Choosing moments to bound the energy of a C₁₂H₁₂ non-Kekulé diradical with one square in the Pariser–Parr–Pople model

The molecule is C₁₂H₁₂, with the SMILES [CH2]C(=C)C=C([CH2])C=CC1=CC=C1. Its 12 carbons, numbered in that order, have one π orbital each, and the 12 bonds are 1–2–3, 4–5–6, 7–8–9–10–11–12, 2–4, 5–7 and 9–12. The Hamiltonian is H = −t Σ hᵢⱼ + U Σ nᵢ↑nᵢ↓ + Σ Vᵢⱼ(nᵢ − 1)(nⱼ − 1), where hᵢⱼ = Σσ (c†ᵢσ cⱼσ + h.c.) hops along a bond. Here t = 2.4 eV and U = 11.13 eV. The geometry is idealized as flat, with bonds of 1.4 Å, regular rings, radial bonds from the rings and 120° angles in the chains; 1–2–4–5, 2–4–5–7, 4–5–7–8, 5–7–8–9 and 7–8–9–12 are trans. The last sum has each pair of atoms once. At r Å apart, Vᵢⱼ is the Mataga–Nishimoto form U/(1 + Ur/14.4) rounded to 0.01 eV, which at the shortest distances gives 5.35 eV at 1.40 Å, 4.40 eV at 1.98 Å and 3.87 eV at 2.425 Å.

E₀ is the lowest energy of this finite lattice model with 12 π electrons. Which of 10 families of constraints raise a lower bound on it most cheaply?

Bounds are rounded outwards (lower ones down, upper ones up). Unless stated otherwise, gaps and percentages come from the printed numbers.

The Hückel levels are ±5.319, ±4.800, ±3.629, ±2.148 and 0 (four times) eV, so 12 free electrons leave an open shell, with four in the four orbitals at 0 eV, at a total of −31.79 eV. With the interaction, the best determinant found, with Sᶻ = 1, gives E₀ ≤ −18.207 eV, and a Lanczos vector of spin 1 over 853,776 determinants gives E₀ ≤ −19.739 eV. Their difference, 1.532 eV, serves as the correlation energy.

A ground state makes the matrix ⟨A†B⟩ positive semidefinite for A, B in any list of operators, and has ⟨A†(Σnᵢ − 12)⟩ = 0, so the least ⟨H⟩ under these conditions is a lower bound. The first list has 1, cᵢσ, nᵢ, nᵢ↑nᵢ↓, cᵢ↑cᵢ↓, the spins Sᵢ and their adjoints. Averaging over spin rotations and particle–hole conjugation leaves 311 unknown moments, and the bound is −31.794 eV, which up to rounding is no better than dropping the interaction. No state has the optimal moments found. They make atom 2 empty, single and double with probabilities p₀ = 0.000, p₁ = 1.000 and p₂ = 0.000, for which Cauchy–Schwarz limits √(⟨h₁₂⟩² + ⟨h₂₃⟩² + ⟨h₂₄⟩²) to √(8p₁)(√p₀ + √p₂) = 0.00, yet they have √(1.218² + 1.218² + 0.975²) = 1.98.

At atom 2 the equations of motion are
  [c₂↑, H] = −2.4c₁↑ − 2.4c₃↑ − 2.4c₄↑ + 11.13n₂↓c₂↑ + φc₂↑,
  [n₂↓c₂↑, H] = 11.13n₂↓c₂↑ + φn₂↓c₂↑ − 2.4(n₂↓c₁↑ − S⁻₂c₁↓ + c†₁↓c₂↑c₂↓) − 2.4(n₂↓c₃↑ − S⁻₂c₃↓ + c†₃↓c₂↑c₂↓) − 2.4(n₂↓c₄↑ − S⁻₂c₄↓ + c†₄↓c₂↑c₂↓),
where φ = 5.35(n₁ − 1) + 5.35(n₃ − 1) + 5.35(n₄ − 1) + 3.87(n₅ − 1) + … is the potential of the other atoms.
They suggest some of these 10 candidates, each taken together with adjoints, spin-rotated images and i ↔ j:
- Hubbard operators: nᵢ↓cᵢ↑ on the 12 atoms
- bond hops: c†ᵢσ cⱼσ′ on the 12 bonds
- spin-dressed electrons: Sᶻᵢcⱼ↑ + S⁻ᵢcⱼ↓ on the 12 bonds
- pair-dressed holes: c†ⱼ↓cᵢ↑cᵢ↓ on the 12 bonds
- spin-3/2 operators: S⁺ᵢcⱼ↓ on the 12 bonds
- distant spin dressings: Sᶻᵢcₖ↑ + S⁻ᵢcₖ↓ on the 13 pairs i, k two bonds apart
- distant pair dressings: c†ₖ↓cᵢ↑cᵢ↓ on the 13 pairs i, k two bonds apart
- two-site density matrices: ρ ⪰ 0 on the 12 bonds
- three-site density matrices: ρ ⪰ 0 on the 15 connected triples
- stationarity conditions: ⟨[H, A†B]⟩ = 0, true of any eigenstate, for A and B of the form cᵢ↑ or nᵢ↓cᵢ↑

Each round tries every candidate left. The table gives the share of the remaining gap that it closes, and in brackets the moments that it adds. Of those that close at least 2% and a third of the round's largest share, the best per added moment is kept. A row ends when its family is kept. We stop after six rounds. Figures for sets whose bounds aren't printed use unrounded values.

candidate | round 1 | round 2 | round 3 | round 4 | round 5 | round 6
Hubbard operators | 67% (97) | 57% (85)
bond hops | 72% (367) | 63% (367) | 37% (367) | 54% (352)
spin-dressed electrons | 0% (249) | 35% (237) | 43% (357)
pair-dressed holes | 36% (222) | 17% (222) | 6% (342) | 3% (576) | 11% (546) | 13% (486)
spin-3/2 operators | 0% (159) | 8% (147) | 0.2% (147) | 7% (102) | 4% (102) | 0% (102)
distant spin dressings | 0% (277) | 11% (277) | 30% (401) | 15% (653) | 28% (623) | 20% (623)
distant pair dressings | 0% (296) | 3% (296) | 15% (420) | 6% (681) | 4% (681) | 17% (621)
two-site density matrices | 26% (12)
three-site density matrices | 56% (548) | 41% (536) | 38% (510) | 38% (435) | 43% (375)
stationarity conditions | 0% (132) | 0% (132) | 0% (132) | 0% (132) | 0% (132) | 0% (132)

round | added | moments | largest block | seconds for the kept set | E₀ ≥ | gap/correlation energy
1 | two-site density matrices | 323 | 13 | 0.2 | −28.630 | 580%
2 | Hubbard operators | 408 | 24 | 0.3 | −23.557 | 249%
3 | spin-dressed electrons | 765 | 48 | 0.7 | −21.902 | 141%
4 | bond hops | 1117 | 48 | 1.2 | −20.728 | 65%
5 | three-site density matrices | 1492 | 48 | 3.0 | −20.307 | 37%
6 | distant spin dressings | 2115 | 74 | 7.5 | −20.195 | 30%

The spin-dressed electrons work together with the two-site density matrices: they raise the bound by under 0.001 eV in round 1, but by 3.092 eV in round 2. Once the Hubbard operators are in, the gain from pair-dressed holes falls from 1.511 eV to 0.223 eV. Leaving one family out of the final set multiplies its gap by 1.00 (two-site density matrices), 1.46 (Hubbard operators), 2.2 (spin-dressed electrons), 2.6 (bond hops), 1.57 (three-site density matrices) and 1.25 (distant spin dressings).

Here are some uncertified moments of the optima found, beside the trial state's. Some spin correlations are left out.

moment | round 1 | round 2 | round 6 | trial state
⟨n₁↑n₁↓⟩ | 0.047 | 0.059 | 0.079 | 0.079
⟨n₂↑n₂↓⟩ | 0.063 | 0.170 | 0.170 | 0.172
⟨n₃↑n₃↓⟩ | 0.049 | 0.063 | 0.081 | 0.081
⟨n₄↑n₄↓⟩ | 0.047 | 0.107 | 0.120 | 0.120
⟨n₅↑n₅↓⟩ | 0.047 | 0.169 | 0.165 | 0.170
⟨h₁₂⟩ | 1.149 | 1.118 | 1.068 | 1.082
⟨h₂₃⟩ | 1.177 | 1.147 | 1.075 | 1.090
⟨h₂₄⟩ | 1.073 | 0.971 | 0.941 | 0.894
⟨h₄₅⟩ | 1.104 | 1.048 | 1.000 | 0.966
⟨h₅₆⟩ | 1.127 | 1.213 | 1.156 | 1.232
⟨S₁·S₂⟩ | – | – | −0.257 | −0.264
⟨S₂·S₃⟩ | – | – | −0.258 | −0.266
⟨S₂·S₄⟩ | – | – | −0.198 | −0.177
⟨S₄·S₅⟩ | – | – | −0.220 | −0.203

The mean occupations per one-electron orbital, each rounded on its own, are:

level | round 1 | round 2 | round 6 | trial state
−5.319 | 1.992 | 1.976 | 1.928 | 1.928
−4.800 | 1.995 | 1.968 | 1.922 | 1.920
−3.629 | 1.995 | 1.942 | 1.898 | 1.884
−2.148 | 1.988 | 1.861 | 1.825 | 1.787
0.000 | 1.000 | 1.000 | 1.000 | 1.000
2.148 | 0.012 | 0.139 | 0.175 | 0.213
3.629 | 0.005 | 0.058 | 0.102 | 0.116
4.800 | 0.005 | 0.032 | 0.078 | 0.080
5.319 | 0.008 | 0.024 | 0.072 | 0.072

With the multipliers checked in interval arithmetic, the families kept give −20.195 ≤ E₀ ≤ −19.739 eV. For the plain Hubbard model on the same graph, in units of t, here is the bracket with the first list and Hubbard operators, and the share of it that one more family closes.

model | Hubbard, U = 1t | Hubbard, U = 2t | Hubbard, U = 4t
E₀ ≤ | −10.935 | −9.039 | −6.372
E₀ ≥ | −11.417 | −9.904 | −7.646
bond hops | 1% | 4% | 7%
spin-dressed electrons | 71% | 67% | 61%
pair-dressed holes | 7% | 6% | 6%
spin-3/2 operators | 0% | 0% | 0%
distant spin dressings | 63% | 55% | 44%
distant pair dressings | 15% | 9% | 4%
two-site density matrices | 0% | 0% | 0%
three-site density matrices | 35% | 36% | 39%
stationarity conditions | 0% | 0% | 0%